Ground-state bootstrap of a Fermi–Pasta–Ulam–Tsingou chain with fixed ends

On the whole of ℝ², with ħ = 1, H = ½(p_x² + p_y²) + V and
  V = −[x² + (y − x)² + y²] + 0.1[x³ + (y − x)³ − y³] + 0.1[x⁴ + (y − x)⁴ + y⁴] + 3y².
Bound the ground energy E₀ on both sides.

Bounds, including derived ones, are rounded outwards (lower ones down, upper ones up). Widths, growth factors and percentages come from the printed numbers, and keep two significant digits.

Expanded, V = 0.2x⁴ − 0.4x³y + 0.6x²y² − 0.4xy³ + 0.2y⁴ + 0.3x²y − 0.3xy² − 2x² + 2xy + y². The partial derivatives of V are
  V_x = 0.8x³ − 1.2x²y + 1.2xy² − 0.4y³ + 0.6xy − 0.3y² − 4x + 2y
  V_y = −0.4x³ + 1.2x²y − 1.2xy² + 0.8y³ + 0.3x² − 0.6xy + 2x + 2y
Stationarity, ⟨[H, O]⟩ = 0, gives
  O = xp_x: ⟨p_x²⟩ = 0.8⟨x⁴⟩ − 1.2⟨x³y⟩ + 1.2⟨x²y²⟩ − 0.4⟨xy³⟩ + 0.6⟨x²y⟩ − 0.3⟨xy²⟩ − 4⟨x²⟩ + 2⟨xy⟩
  O = yp_y: ⟨p_y²⟩ = −0.4⟨x³y⟩ + 1.2⟨x²y²⟩ − 1.2⟨xy³⟩ + 0.8⟨y⁴⟩ + 0.3⟨x²y⟩ − 0.6⟨xy²⟩ + 2⟨xy⟩ + 2⟨y²⟩
  O = p_x: 0.8⟨x³⟩ − 1.2⟨x²y⟩ + 1.2⟨xy²⟩ − 0.4⟨y³⟩ + 0.6⟨xy⟩ − 0.3⟨y²⟩ − 4⟨x⟩ + 2⟨y⟩ = 0
  O = p_y: −0.4⟨x³⟩ + 1.2⟨x²y⟩ − 1.2⟨xy²⟩ + 0.8⟨y³⟩ + 0.3⟨x²⟩ − 0.6⟨xy⟩ + 2⟨x⟩ + 2⟨y⟩ = 0
So E₀ = ⟨ε⟩, with ε = 0.6x⁴ − 1.2x³y + 1.8x²y² − 1.2xy³ + 0.6y⁴ + 0.75x²y − 0.75xy² − 4x² + 4xy + 2y².

Every state has ⟨O†O⟩ ≥ 0, and the ground state also has ⟨O†[H, O]⟩ ≥ 0, as O cannot lower its energy. For O = ∂_x + W, with a polynomial W, these are ⟨P⟩ ≥ 0 and ⟨N⟩ ≥ 0, where
  P = xV_x + W² − W_x, N = ½V_xx − 2WV_x + 0.5|∇W|², and likewise in the other variables.

From below:
  O = ∂_x − 0.15 + 0.1x + 0.03x² − 0.01xy + 0.02y²: P₁ = 0.8009x⁴ − 1.2006x³y + 1.2013x²y² − 0.4004xy³ + 0.0004y⁴ + 0.006x³ + 0.598x²y − 0.296xy² − 3.999x² + 2.003xy − 0.006y² − 0.09x + 0.01y − 0.0775
  O = ∂_y + 0.26 + 2.4y + 0.06x² − 0.06xy − 0.06y²: P₂ = 0.0036x⁴ − 0.4072x³y + 1.1964x²y² − 1.1928xy³ + 0.8036y⁴ + 0.588x²y − 0.888xy² − 0.288y³ + 0.0312x² + 1.9688xy + 7.7288y² + 0.06x + 1.368y − 2.3324
  ε − 0.5P₁ − 0.5P₂ = 0.19775x⁴ − 0.3961x³y + 0.60115x²y² − 0.4034xy³ + 0.198y⁴ − 0.003x³ + 0.157x²y − 0.158xy² + 0.144y³ − 2.0161x² + 2.0141xy − 1.8614y² + 0.015x − 0.689y + 1.20495
This equals −4 + vᵀGv, where the positive pivots of G's Gaussian elimination show that it is a sum of squares:
  v = (y², xy, x², y, x, 1), G = [0.198, −0.2017, 0.189, 0.072, −0.005, −0.967; −0.2017, 0.22315, −0.19805, −0.074, 0.00852, 1.01; 0.189, −0.19805, 0.19775, 0.06998, −0.0015, −1.01; 0.072, −0.074, 0.06998, 0.0726, −0.00295, −0.3445; −0.005, 0.00852, −0.0015, −0.00295, 0.0039, 0.0075; −0.967, 1.01, −1.01, −0.3445, 0.0075, 5.20495], pivots ≈ 0.20, 0.018, 0.016, 0.046, 0.0019, 0.042
Hence E₀ ≥ −4.

Give weight 1 to x and y and weight 2 to each momentum. Both conditions, for all O up to a total weight, and stationarity, for products of two such O, form a semidefinite program in the moments. Its least and greatest ⟨H⟩ bound E₀, and its duals are checked exactly. The width between the bounds is relative to the zero-point energy, E₀ − min V ≈ 2.66.

constraints | free moments | lower | upper | width | seconds
⟨V⟩ with position moments only | 14 | −5.1899 | none | — | 0.01
weight 2, without ⟨O†[H, O]⟩ ≥ 0 | 11 | −3.93 | none | — | 0.02
weight 2 (8 operators) | 15 | −3.93 | −0.48 | 1.3 | 0.04
weight 3 (16 operators) | 33 | −2.64 | −0.87 | 0.67 | 0.1
weight 4 (30 operators) | 50 | −2.53462 | −2.458 | 0.029 | 0.4
weight 5 (50 operators) | 83 | −2.5344642 | −2.465 | 0.026 | 2
weight 6 (80 operators) | 113 | −2.53445527 | −2.520 | 0.0054 | 12
weight 7 (120 operators) | 165 | −2.53445499 | −2.5344522 | 1.0×10⁻⁶ | 64

Trial states give E₀ ≤ −2.476 (Hartree product) and E₀ ≤ −2.53445491 (44 oscillator states a variable). The bootstrap's upper bound passes the first at weight 6.

With constraints left out at weight 5, each bound's distance from the opposite end of the best interval, [−2.53445499, −2.53445491], grows by the factor in brackets:

restriction | lower | upper
momenta appear in no product | −2.73 (×21000) | −0.72 (×26)
⟨O†O⟩ only without momenta | −2.534513 (×6.3) | −2.462 (×1.0)
⟨O†[H, O]⟩ ≥ 0 only to weight 4, stationarity kept | −2.53462 (×18) | −2.458 (×1.1)
⟨O†O⟩ only to weight 4 | −2.534478 (×2.5) | −2.465 (×1.0)
no O of weight 5 acts on y | −2.534552 (×10) | −2.462 (×1.0)

The same constraints bound other means. The further columns are uncertified.

mean of | certified at weight 5 | a loose optimum at weight 2, without ⟨O†[H, O]⟩ ≥ 0 | Hartree product state
x | [−2.2, 2.0] | −0.11 | 1.97
y | [−0.233, −0.193] | −0.23 | −0.18
x² | [4.14, 5.07] | 4.96 | 4.09
y² | [0.238, 0.250] | 0.26 | 0.22
xy | [−0.35, 0.58] | 0.031 | −0.35
x⁴ | [20.4, 30.1] | 25.27 | 19.82
p_x² | [1.219, 1.254] | 0.051 | 1.27

The covariance of x and y is in [−0.9, 1.1], which leaves its sign open. A Gaussian with variances 0.19 and 0.19, centred at (2, −0.18), gives E₀ ≤ −2.4546, above the best upper bound by 3.0% of the zero-point energy. The harmonic approximation min V + ½Σω, with min V ≈ −5.1898 and ω ≈ 2.121, 3.374, gives −2.4423, which is provably too high.